Spin conditions in density-matrix bounds: SiN⁺ at 3.4 Å, (8e, 8o)

The bond is stretched from 1.68 to 3.4 Å. H is the Coulomb Hamiltonian of 8 electrons in the 8 natural orbitals of a CASSCF/cc-pVDZ solution, averaged equally over ³A₂ and ¹A₁, with 6 inner orbitals (4 a₁, 1 b₁, 1 b₂) kept full. This finite model is defined by its integrals in double precision, and its lower bounds say nothing about the continuum.

Orbitals (C2v labels; main atomic weights):
1 (a₁): N 2sσ
2 (a₁): Si 3sσ
3 (a₁): σ; Si 3p 51%, N 2p 49%
4 (b₁), 5 (b₂): N 2pπ
6 (a₁): σ*; N 2p 51%, Si 3p 49%
7 (b₁), 8 (b₂): Si 3pπ

The determinant Φ with occupations |22211000⟩ and unpaired spins up lies at −342.7906 hartree. E is H's lowest triplet eigenvalue, in millihartree (mEh) from there, and −E will be called the correlation energy. How much does each way of imposing the spin tighten the lower bound, and can the bounds order the triplet and the singlet of this H?

Energy bounds are rounded outwards (lower ones down, upper ones up). The gaps and percentages that follow come from the printed numbers.

⟨H⟩ is linear in the one- and two-electron density matrices (the moments), so its minimum under conditions that every state obeys is a lower bound, here certified in interval arithmetic. The minimizing moments are called the optimum. With annihilators a, occupations n = a†a and their total N, ⟨B†B⟩ ≥ 0 for any linear combination B of monomials aa (D), a†a† (Q) or a†a (G). For aaa (T1) or a†aa (T2), the three-electron terms cancel in ⟨B†B + BB†⟩ ≥ 0. T2′ is ⟨B†B + CC†⟩ ≥ 0, where C is of type a†aa and B adds single annihilators to it.

Full CI (584 ³A₂ functions) gives a state Ψ with the leading weights |22211000⟩ 0.451, |22111100⟩ 0.277, |22011200⟩ 0.231, |20211020⟩ 0.0080, |20211002⟩ 0.0080, |20111120⟩ 0.0050 and occupations 2.000, 1.926, 1.226, 1.000, 1.000, 0.770, 0.039, 0.039. With such a weight, Φ may lie well above the Hartree–Fock determinant, which would make relative gaps look smaller. Ψ proves E ≤ −192.594 and is numerically exact, so a lower bound's gap to that is its own slack. The lowest singlet (¹A₁, led by |22202000⟩ 0.324, |22220000⟩ 0.324) is at most −91.056, the lowest quintet (⁵A₂, led by |22111100⟩ 0.960, |20111120⟩ 0.017) is at most −187.3 and the lowest septet (⁷B₁, led by |21111101⟩ 0.9996, |11211101⟩ 0.0003) is at most 12.3.

With only ⟨X(N − 8)⟩ = 0, for X = 1 or a†a, every spin is admitted. ⟨X(S_z − 1)⟩ = 0 admits every S ≥ 1. ⟨S²⟩ = 2 on spin-averaged moments admits mixtures, such as 2/3 singlet and 1/3 quintet (2/3×0 + 1/3×6 = 2). Those trial states give 2/3×(−91.056) + 1/3×(−187.3) ≈ −123.1, which is above E, so this mixture does no harm. One can also fix ⟨S²⟩ together with any S_z of the triplet. In the top component, S_z = 1, which is Ψ's and has 5 ↑ and 3 ↓ electrons, ⟨S₋S₊⟩ = 2 − 1×2 = 0, so ⟨XS₊⟩ = 0 as well.

Lower bounds on E, with gaps over the correlation energy (– was not run):
imposed | moments | DQG | DQG+T1 | DQG+T1+T2′ | seconds | ⟨S²⟩ at DQG
no spin | 352 | −200.77 (4.2%) | −196.70 (2.1%) | −192.782 (0.098%) | 0.1/0.2/1.8 | 1.65
S², averaged | 352 | −200.73 (4.2%) | −196.21 (1.9%) | −192.779 (0.096%) | 0.2/0.3/1.7 | 2.00
S_z = 1 alone | 876 | −198.07 (2.8%) | −195.15 (1.3%) | – | 0.6/1.2 | 2.20
S², S_z = 0 | 876 | −200.66 (4.2%) | −195.95 (1.7%) | – | 0.6/1.0 | 2.00
S², S_z = 1, S₊ | 876 | −197.81 (2.7%) | −195.01 (1.3%) | −192.628 (0.018%) | 0.6/1.1/9.7 | 2.00

The top component closes 36% of the averaged DQG gap.

With S_z = 1 alone, the DQG optimum breaks ⟨XS₊⟩ = 0 for X = a†₅↓a₅↑.
term of XS₊ | Ψ | that optimum
a†₁↑a†₅↓a₅↑a₁↓ | 0.000 | 0.000
a†₂↑a†₅↓a₅↑a₂↓ | −0.001 | −0.006
a†₃↑a†₅↓a₅↑a₃↓ | −0.070 | −0.049
a†₄↑a†₅↓a₅↑a₄↓ | 0.072 | 0.105
n₅↓ − n₅↑n₅↓ | 0.072 | 0.105
a†₅↓a†₆↑a₆↓a₅↑ | −0.073 | −0.057
a†₅↓a†₇↑a₇↓a₅↑ | 0.000 | −0.004
a†₅↓a†₈↑a₈↓a₅↑ | 0.000 | −0.004
sum | 0.000 | 0.090

Even in the top component, the DQG optimum violates T1, for example on orbitals 4 [N 2pπ] and 7 [Si 3pπ]. For B = a₇↑a₄↓a₄↑ (braces are anticommutators), {B†, B} = n₄↑n₄↓n₇↑ + (1−n₄↑)(1−n₄↓)(1−n₇↑) = 1 − n₄↑ − n₄↓ − n₇↑ + n₄↑n₄↓ + n₄↑n₇↑ + n₄↓n₇↑ has the rounded mean 0.000 in Ψ, but −0.004 in that optimum. Alone, this inequality gains next to nothing.

There too, the DQG optimum violates T2, for example on orbitals 2 [Si 3sσ], 3 [σ] and 6 [σ*]. Take B₁ = a†₂↓a₆↓a₂↑ and B₂ = a†₂↓a₃↓a₂↑.
rounded mean of | Ψ | DQG
{B₁†, B₁} = n₂↑(1−n₂↓)n₆↓ + (1−n₂↑)n₂↓(1−n₆↓) = n₂↓ − n₂↑n₂↓ + n₂↑n₆↓ − n₂↓n₆↓ | 0.004 | 0.001
{B₂†, B₂} = n₂↑(1−n₂↓)n₃↓ + (1−n₂↑)n₂↓(1−n₃↓) | 0.004 | −0.003
{B₁†, B₂} = [n₂↑(1−n₂↓) − (1−n₂↑)n₂↓]a†₆↓a₃↓ = (n₂↑ − n₂↓)a†₆↓a₃↓ | 0.000 | −0.011
The last column's −0.003 for B₂ is already impossible, and the cross term makes it worse. For B = B₁ + B₂, ⟨B†B + BB†⟩ = 0.001 − 0.003 − 2×0.011 = −0.024, against 0.008 in Ψ. Alone, this 2×2 block gives E ≥ −197.63, closing 3.5% of the gap.

With averaged moments, the DQG optimum violates T1, for example on orbitals 3 [σ], 4 [N 2pπ] and 6 [σ*]. Take B₁ = a₆↓a₆↑a₄↑ and B₂ = a₆↑a₄↓a₃↑.
rounded mean of | averaged Ψ | DQG
{B₁†, B₁} = n₄↑n₆↑n₆↓ + (1−n₄↑)(1−n₆↑)(1−n₆↓) = 1 − n₄↑ − n₆↑ − n₆↓ + n₄↑n₆↑ + n₄↑n₆↓ + n₆↑n₆↓ | 0.355 | 0.476
{B₂†, B₂} = n₃↑n₄↓n₆↑ + (1−n₃↑)(1−n₄↓)(1−n₆↑) | 0.145 | 0.025
{B₁†, B₂} = −[n₆↑ + (1−n₆↑)]a†₄↑a†₆↓a₄↓a₃↑ = −a†₄↑a†₆↓a₄↓a₃↑ | −0.210 | −0.168
In the last column the cross term's size exceeds the Cauchy–Schwarz limit √(0.476×0.025) = 0.109. For B = B₁ + 2B₂, ⟨B†B + BB†⟩ = 0.476 + 4×0.025 − 4×0.168 = −0.096, against 0.095 in the averaged Ψ.

The singlet is bounded with averaged moments and ⟨S²⟩ = 0. With the top component's bounds and the two trial energies, that encloses its height above the triplet.
conditions | singlet ≥ | at least | at most
DQG | −110.00 | −110.00 − (−192.594) = 82.594 | −91.056 − (−197.81) = 106.754
DQG+T1 | −99.04 | −99.04 − (−192.594) = 93.554 | −91.056 − (−195.01) = 103.954
DQG+T1+T2′ | −94.52 | −94.52 − (−192.594) = 98.074 | −91.056 − (−192.628) = 101.572
DQG proves that the triplet is the lower of the two in these orbitals, and the last rung pins the splitting to a width of 3.498, or 3.4% of the trial energies' difference.